Contact forces on a line: energy bounds for ABC with masses 2 : 3 : 1

Particles on a continuous line, at zero total momentum, have H = Σpᵢ²/2mᵢ − Σgᵢⱼ δ(xᵢ − xⱼ), with ħ = 1, masses m_A = 2, m_B = 3 and m_C = 1, and couplings g_AC = 1, g_BC = 1 and g_AB = 1, 2 or 5. Bound the bottom E of the spectrum of ABC, and test its stability.

Bounds given as decimals are rounded outwards (lower ones down, upper ones up), and decimal values of ε down. Percentages come from the printed numbers.

Pairs. If the kinetic energy is shared out as Σaᵢⱼpᵢⱼ², with pᵢⱼ conjugate to xᵢ − xⱼ, each attractive pair contributes at least −g²/4a. With μ the reduced mass, the naive a = 1/(4μ) drops the pairs' overall motion, and Hall and Post's a = (mᵢ + mⱼ)/(2μΣm) does not. Their optimized version also mixes spectators' momenta into each pᵢⱼ (particles are numbered alphabetically). Percentages are gaps to the best upper bound, relative to its size.
For g_AB = 1, the attractive pairs AB, AC and BC get a = (5/24, 3/8, 1/3) and E ≥ −6/5 − 2/3 − 3/4 = −157/60 (51%), or a = (25/72, 3/8, 4/9) and E ≥ −18/25 − 2/3 − 9/16 ≥ −1.950 (13%). With p₁₂ = (p₁ − p₂)/2 − (1/16)p₃, p₁₃ = (p₁ − p₃)/2 + (2/13)p₂ and p₂₃ = (p₂ − p₃)/2 + (5/24)p₁, the shares can be a = (0.3288, 0.4367, 0.4170), rounded down, and E ≥ −1.933 (12%).
For g_AB = 2, the attractive pairs AB, AC and BC get a = (5/24, 3/8, 1/3) and E ≥ −24/5 − 2/3 − 3/4 = −373/60 (69%), or a = (25/72, 3/8, 4/9) and E ≥ −72/25 − 2/3 − 9/16 ≥ −4.110 (11%). With p₁₂ = (p₁ − p₂)/2 − (1/14)p₃, p₁₃ = (p₁ − p₃)/2 + (15/46)p₂ and p₂₃ = (p₂ − p₃)/2 + (4/11)p₁, the shares can be a = (0.3993, 0.3606, 0.3472), rounded down, and E ≥ −3.918 (6.3%).
For g_AB = 5, the attractive pairs AB, AC and BC get a = (5/24, 3/8, 1/3) and E ≥ −30 − 2/3 − 3/4 = −377/12 (91%), or a = (25/72, 3/8, 4/9) and E ≥ −18 − 2/3 − 9/16 = −923/48 (17%). With p₁₂ = (p₁ − p₂)/2 − (1/11)p₃, p₁₃ = (p₁ − p₃)/2 + (71/155)p₂ and p₂₃ = (p₂ − p₃)/2 + (8/17)p₁, the shares can be a = (0.4158, 0.3128, 0.3099), rounded down, and E ≥ −16.64 (1.1%).

Orderings. Cut space into the orderings of the particles, and split each contact's g into shares y and y′ for the two orderings that meet there. In one ordering, give the particles numbers u that step up by y from left to right. Completing the squares |∂ᵢΨ + 2mᵢuᵢΨ|², with Σmu shifted to 0, absorbs those shares and leaves the energy ε = −2[Σmu² − (Σmu)²/Σm], so E ≥ min ε. One choice is y = g/2. Another is Barta's, 2mᵢuᵢ = −∂ᵢ ln ψ for ψ = exp(−Σκᵢⱼ|xᵢ − xⱼ|) with κ = μg, and then ε is ψ's local energy. Mirror images are counted together.
For g_AB = 1, κ = 6/5 (AB), 2/3 (AC) and 3/4 (BC).
ordering | ε for y = g/2 | 2mu from ψ | its ε
ABC | −17/12 | −28/15, 9/20, 17/12 | −1.909
ACB | −29/12 | −28/15, −1/12, 39/20 | −1.509
BAC | −5/3 | −39/20, 8/15, 17/12 | −41/24
Halving is limited by ACB, where u = (0, 1/2, 1) and E ≥ −2[13/4 − (7/2)²/6] = −29/12 (40%). Barta's choice is limited by ABC, and gives E ≥ −1.909 (10%).
For g_AB = 2, κ = 12/5 (AB), 2/3 (AC) and 3/4 (BC).
ordering | ε for y = g/2 | 2mu from ψ | its ε
ABC | −15/4 | −46/15, 33/20, 17/12 | −3.809
ACB | −29/12 | −46/15, −1/12, 63/20 | −4.009
BAC | −53/12 | −63/20, 26/15, 17/12 | −3.409
Halving is limited by BAC, where u = (0, 1, 3/2) and E ≥ −2[17/4 − (7/2)²/6] = −53/12 (20%). Barta's choice is limited by ACB, and gives E ≥ −4.009 (8.7%).
For g_AB = 5, κ = 6 (AB), 2/3 (AC) and 3/4 (BC).
ordering | ε for y = g/2 | 2mu from ψ | its ε
ABC | −75/4 | −20/3, 21/4, 17/12 | −401/24
ACB | −29/12 | −20/3, −1/12, 27/4 | −449/24
BAC | −65/3 | −27/4, 16/3, 17/12 | −377/24
Halving is limited by BAC, where u = (0, 5/2, 3) and E ≥ −2[43/2 − 8²/6] = −65/3 (32%). Barta's choice is limited by ACB, and gives E ≥ −449/24 (14%).

Best shares. Maximizing min ε, with y + y′ ≥ g at each contact, is a convex problem, whose solution is rounded here. The last column compares its multipliers with the orderings' probabilities in the best one-term trial state shown below, each rounded so that they add up to 1. For g_AB = 1:
ordering | y | ε | probability
ABC | 0.523, 0.594 | −1.732 | 0.394 / 0.377
ACB | 0.442, 0.406 | −1.734 | 0.251 / 0.264
BAC | 0.477, 0.558 | −1.734 | 0.355 / 0.359
So E ≥ −1.734, and with six decimals in y, E ≥ −1.7329 (0.10%, 0.05 s).
For g_AB = 2:
ordering | y | ε | probability
ABC | 1.014, 0.45 | −3.688 | 0.418 / 0.413
ACB | 0.689, 0.55 | −3.690 | 0.197 / 0.185
BAC | 0.986, 0.311 | −3.692 | 0.385 / 0.402
So E ≥ −3.692, and with six decimals in y, E ≥ −3.6894 (0.052%, 0.01 s).
For g_AB = 5:
ordering | y | ε | probability
ABC | 2.505, −0.08 | −16.48 | 0.455 / 0.456
ACB | 1.539, 1.08 | −16.47 | 0.111 / 0.101
BAC | 2.495, −0.539 | −16.47 | 0.434 / 0.443
So E ≥ −16.48, and with six decimals in y, E ≥ −16.4723 (0.043%, 0.02 s).

Upper bounds. The state exp(−Σ c × gap between neighbours) is continuous if each rate c depends only on the two groups that the gap separates, and an ordering then has weight Π1/c, as does its mirror image.
For g_AB = 1, ψ has c = 28/15 (A|BC), 39/20 (B|AC) and 17/12 (C|AB), and the weighted mean of its unrounded ε gives E ≤ −1.728. Rates (1.9, 2, 1.4) give −1.7298, and a sum of six such terms gives −1.7311 (0.6 s).
For g_AB = 2, ψ has c = 46/15 (A|BC), 63/20 (B|AC) and 17/12 (C|AB), and the weighted mean of its unrounded ε gives E ≤ −3.684. A sum of six such terms gives −3.6875 (0.2 s).
For g_AB = 5, ψ has c = 20/3 (A|BC), 27/4 (B|AC) and 17/12 (C|AB), and the weighted mean of its ε gives E ≤ −16.44. Rates (6.6, 6.8, 1.5) give −16.4602, and a sum of six such terms gives −16.4652 (0.8 s).

Result. The same method bounds the fragments, whose energies are the break-up thresholds. For g_AB = 1, −1.7329 ≤ E ≤ −1.7311. The thresholds obey E(AB) ≥ −3/5, E(BC) ≥ −3/8 and E(AC) ≥ −1/3, so ABC is stable by at least 1.1. For g_AB = 2, −3.6894 ≤ E ≤ −3.6875. The thresholds obey E(AB) ≥ −12/5, E(BC) ≥ −3/8 and E(AC) ≥ −1/3, so ABC is stable by at least 1.2. For g_AB = 5, −16.4723 ≤ E ≤ −16.4652. The thresholds obey E(AB) ≥ −15, E(BC) ≥ −3/8 and E(AC) ≥ −1/3, so ABC is stable by at least 1.4.